The spinless Salpeter equation for a particle of mass 1 in the Pöschl–Teller well

In the continuum in three dimensions (ħ = c = 1), H = √(p² + 1) + V(r), with V = −2.4 sech²(0.1r). Bound the lowest level E for ℓ = 0, 1 and 3. Gaps are relative to the binding energy below 1.

Bounds are rounded outwards (lower ones down, upper ones up). Gaps and other percentages come from the printed numbers.

Two local substitutes for the root give lower bounds. One is Herbst's inequality, which in the sector ℓ is |p| ≥ C/r with C = 2Γ(ℓ/2 + 1)²/Γ(ℓ/2 + ½)². It's applied after √(p² + 1) ≥ s|p| + √(1 − s²) for any s in [0, 1]. The other uses that the square root is operator monotone: for any φ(r), 1 + p² ≥ M = 1 + φ′ + (2ℓ + 2)φ/r − φ², so H ≥ V + √M if M ≥ 0. From above, the root lies below each tangent (1 + p² + μ²)/(2μ), which gives a Schrödinger operator, and Ritz's method can take it exactly in momentum space. All bounds are proved in interval arithmetic. Brackets show the gap to the best bound on the other side.

For ℓ = 0, where the binding energy is about 2.10 (uncertified):
- With C = 2/π and s = 0.36, V + 0.36C/r ≥ −2.198, with its minimum at r ≈ 1.7, and the mass adds about 0.933, so E ≥ −1.27 (8.1%).
- φ = 21.89r/(100 + r²) gives M = 1 + 65.67/(100 + r²) − 522.9521r²/(100 + r²)² and E ≥ −1.113 (0.61%), tightest at r = 0.
- φ = 25.5r/(100 + r²) − 0.25r/√(100 + r²) gives M = 1 − 0.75/√(100 + r²) + 76.5/(100 + r²) − 0.0625r²/(100 + r²) + 13r²/(100 + r²)^(3/2) − 701.25r²/(100 + r²)² and E ≥ −1.1030 (0.13%), tightest at r ≈ 2.5.
- The best φ solves a Klein–Gordon problem: a validated node count shows 1 + p² ≥ max(−1.10116 − V, 0)², so E ≥ −1.10116 (0.044%).
- The nonrelativistic tangent μ = 1 adds 1 to the level of p²/2 + V, at most −2.083780, so E ≤ −1.08378 (0.83%).
- The tangent μ = 1.15 adds about 1.009783 to the level of p²/2.3 + V, at most −2.104347, so E ≤ −1.09456 (0.31%).
- The radial function e^(−0.63r) has ⟨V⟩ ≈ −2.237858 and ⟨p²⟩ = 0.3969, so Jensen's inequality would put its kinetic term below 1.181906. Its momentum density, ∝ p²/(p² + 0.3969)⁴, gives about 1.163988, so E ≤ −1.07387 (1.3%).
- Polynomials of 4, 6 and 8 terms times e^(−2r) give E ≤ −1.090396, −1.100209 and −1.100228 (1.8 s).
So −1.10116 ≤ E ≤ −1.100228, a gap of 0.044%. The last Ritz step gained 2.0% of that.

For ℓ = 1, where the binding energy is about 1.92 (uncertified):
- With C = π/2 and s = 0.52, V + 0.52C/r ≥ −1.931, with its minimum at r ≈ 2.7, and the mass adds about 0.854, so E ≥ −1.08 (8.5%).
- φ = 23.8r/(100 + r²) gives M = 1 + 119/(100 + r²) − 614.04r²/(100 + r²)² and E ≥ −0.9220 (0.30%), tightest at r ≈ 2.2.
- φ = 26r/(100 + r²) − 0.21r/(10 + r) gives M = 1 − 1.05/(10 + r) + 130/(100 + r²) + 0.21r/(10 + r)² − 0.0441r²/(10 + r)² + 10.92r²/((10 + r)(100 + r²)) − 728r²/(100 + r²)² and E ≥ −0.9194 (0.16%), tightest at r ≈ 3.4.
- The best φ gives E ≥ −0.9175 (0.061%).
- The nonrelativistic tangent μ = 1 adds 1 to the level of p²/2 + V, at most −1.88138, so E ≤ −0.8813 (1.9%).
- The tangent μ = 1.25 adds 1.025 to the level of p²/2.5 + V, at most −1.93339, so E ≤ −0.9083 (0.48%).
- The radial function r e^(−0.79r) has ⟨V⟩ ≈ −2.14772 and ⟨p²⟩ = 0.6241, so Jensen's inequality would put its kinetic term below 1.27441. Its momentum density, ∝ p⁴/(p² + 0.6241)⁶, gives about 1.25505, so E ≤ −0.8926 (1.3%).
- Polynomials of 4, 6 and 8 terms times r e^(−1.5r) give E ≤ −0.915893, −0.916319 and −0.916333 (1.9 s).
So −0.9175 ≤ E ≤ −0.916333, a gap of 0.061%. The last Ritz step gained 1.2% of that.

For ℓ = 3, where the binding energy is about 1.58 (uncertified):
- With C = 9π/8 and s = 0.67, V + 0.67C/r ≥ −1.462, with its minimum at r ≈ 3.9, and the mass adds about 0.742, so E ≥ −0.72 (8.9%).
- φ = r/√(4 + r²) gives M = 1 + 9/√(4 + r²) − r²/(4 + r²) − r²/(4 + r²)^(3/2) and E ≥ −0.628 (3.1%), tightest at r ≈ 4.1.
- φ = 0.9r/√(4 + r²) + 0.035r e^(−0.05r) gives M = 1 + 0.315e^(−0.05r) − 0.00175r e^(−0.05r) − 0.001225r²e^(−0.1r) + 8.1/√(4 + r²) − 0.063r²e^(−0.05r)/√(4 + r²) − 0.81r²/(4 + r²) − 0.9r²/(4 + r²)^(3/2) and E ≥ −0.621 (2.6%), tightest at r ≈ 4.2.
- The best φ gives E ≥ −0.5808 (0.075%).
- The nonrelativistic tangent μ = 1 adds 1 to the level of p²/2 + V, at most −1.49728, so E ≤ −0.4972 (5.3%).
- The tangent μ = 1.42 adds about 1.06211 to the level of p²/2.84 + V, at most −1.63114, so E ≤ −0.5690 (0.75%).
- The radial function r³ e^(−r) has ⟨V⟩ ≈ −1.95521 and ⟨p²⟩ = 1, so Jensen's inequality would put its kinetic term below 1.41422. Its momentum density, ∝ p⁸/(p² + 1)¹⁰, gives about 1.39478, so E ≤ −0.5604 (1.3%).
- Polynomials of 4, 6 and 8 terms times r³ e^(−2r) give E ≤ −0.577838, −0.579606 and −0.579608 (2.0 s).
So −0.5808 ≤ E ≤ −0.579608, a gap of 0.075%. The last Ritz step gained 0.17% of that.

The step from ℓ = 0 to ℓ = 1 is therefore between 0.1827 and 0.1849.